The π population of C1 in benzofurazan from energy bounds alone

Benzofurazan, C₆H₄N₂O, has the SMILES c1ccc2nonc2c1, whose order numbers its heavy atoms. It is held planar, with these (y, z) in Å and their images under y → −y: C1 (−0.72, −1.47), C3 (1.45, −0.32), C4 (0.72, 0.91), N5 (1.14, 2.16), O6 (0, 2.91). Hydrogens lie on the outer bisectors, with C–H = 1.09 Å. Ĥ is the Coulomb Hamiltonian of 8 of its 10 valence π electrons (54 electrons in all are frozen) in 8 orbitals: π₂² π₃² π₄² π₅² of Hartree–Fock (RHF) in cc-pVDZ, and the 4 virtual π combinations closest to the STO-3G space. Its rounded integrals define a finite-basis problem, not the continuum one. Energies are in mEh, with totals counted from E(RHF) = −413.207 Eh. The Fock levels are π₂ −528, π₃ −458 (24% each on N5 and N7), π₄ −397 (20% on O6), π₅ −337 (23% each on C3 and C9), π₆ 96 (20% each on N5 and N7), π₇ 244 (22% each on C1 and C2), π₈ 256 (21% each on C3 and C9) and π₉ 439 (18% each on C4 and C8). Percentages are uncertified weights of orbitals on atoms and, below, of vectors in excitations i → a of the RHF determinant (only the largest are listed).

ψ is the lowest of 900 ¹A₁ states (in C₂v), and A is the π population of C1, the number of electrons in its atomic orbital, averaged over its C₂v images. Operators are projected on these states. Atomic orbitals are the valence STO-3G functions, projected on all valence π orbitals, inactive ones included, and Löwdin-orthogonalized. Enclose ⟨A⟩ in ψ from the concavity of the lowest energy of Ĥ + λA, using a sharp floor under the second level and these trial states, found anew at each λ in fixed orbitals: configuration interaction truncated by excitation rank. Bounds are rounded outwards. Widths are taken from the printed bounds; other table entries, intermediate steps and diagnostics use unrounded values.

As exceptions, the worked example's bounds on ⟨A⟩, its δ, each λ* and ratios quoted in the text come from the printed numbers. The Ritz bound U is rounded up, and Temple's L down.

Shell by shell, RHF gives 0.0035 (frozen electrons) + 2×0.1600 (π₂) + 2×0.0217 (π₃) + 2×0.1847 (π₄) + 2×0.1184 (π₅) ≈ 0.973. A's spectrum lies between A₋ = 0 and A₊ = 2. With ψ as a trial state, the lowest ¹A₁ level of Ĥ + λ(A − 0.97) obeys E₀(λ) ≤ E₀(0) + λ(⟨A⟩ − 0.97). So ⟨A⟩ is enclosed by a Ritz bound U ≥ E₀(0) and Temple's L = E − σ²/(β − E) ≤ E₀(±λ), where E and σ are a trial state's mean energy and spread. β is the second level (at λ = 0, 41% π₄ → π₆) rounded down, and is proved by an untimed Cholesky factorization after lifting the lowest state. λ is in mEh.

CISDT (289 functions) has U = −89.9. At λ = 500, L = −161.17 − 73.760²/(97 + 161.17) ≈ −182.3, so ⟨A⟩ ≥ 0.97 + (−182.3 + 89.9)/500 ≈ 0.78. At λ = −500, L = −164.37 − 76.118²/(98 + 164.37) ≈ −186.5, so ⟨A⟩ ≤ 0.97 + (−89.9 + 186.5)/500 ≈ 1.17.
λ | E | σ | β | L | ⟨A⟩
−1000 | −376.3 | 88.0 | −104 | −404.7 | ≤ 1.29
−500 | −164.4 | 76.1 | 98 | −186.5 | ≤ 1.17
−200 | −102.7 | 94.4 | 144 | −138.9 | ≤ 1.22
−100 | −93.4 | 97.9 | 150 | −132.8 | ≤ 1.40
0 | −90.0 | 98.7 | 153 | −130.1 | –
100 | −92.4 | 96.8 | 151 | −130.9 | ≥ 0.56
200 | −100.7 | 92.4 | 146 | −135.3 | ≥ 0.74
500 | −161.2 | 73.8 | 97 | −182.3 | ≥ 0.78
1000 | −378.4 | 90.1 | −119 | −409.7 | ≥ 0.65

Summed over excited states, the uncertified curvature −E₀″(0) is χ = 2×0.208²/408 (39% π₅ → π₇) + 2×0.183²/507 (13% π₂ → π₆) + 2×0.102²/534 (18% π₂ → π₆) + 2×0.137²/574 (28% π₂ → π₈) + … ≈ 0.000543. If the uncertainty δ = U − L(0) = 40.2 and χ stayed constant, ±λ would give a width of 2δ/λ + χλ, which is least, 0.42, at λ* = √(80.4/0.000543) ≈ 380. Of the actual 0.39, rounding aside, about 74% comes from curvature, 19% from the errors of L and the rest from the error of U.

For each trial space, trying round λ in a range set by λ*, the excitation gap and A's spread, and with the width in units of 0.00315, the distance from RHF's 0.97325 to the uncertified true 0.97640:
trial | dimension | ms each | δ | λ* | best λ tried | lower | upper | width
RHF | 1 | <0.1 | 480 | 1300 | ±500 | A₋ | A₊ | 630
CISD | 81 | 0.5 | 44 | 400 | ±500 | 0.68 | 1.27 | 190
CISDT | 289 | 3 | 40 | 380 | ±500 | 0.78 | 1.17 | 120
CISDTQ | 611 | 19 | 2.0 | 86 | ±100 | 0.928 | 1.026 | 31
CISDTQ5 | 819 | 50 | 1.6 | 77 | ±100 | 0.934 | 1.019 | 27
CISDTQ56 | 891 | 63 | 0.020 | 8.6 | ±10 | 0.9716 | 0.9812 | 3.0

From CISDT to CISDTQ56, δ shrinks 2000-fold and the width 41-fold. Of the uncertified shift, 0.00315, changes of occupation (chiefly π₃ −0.068, π₄ −0.063, π₅ −0.109, π₆ +0.127 and π₈ +0.064) supply 0.00023. The other 0.00292 is off-diagonal, A_pq times the density matrix, with its largest terms from π₅–π₇ (2×0.162×0.0128 ≈ 0.0041), π₂–π₄ (2×0.172×(−0.00929) ≈ −0.0032) and π₇–π₉ (2×0.175×0.00840 ≈ 0.0029).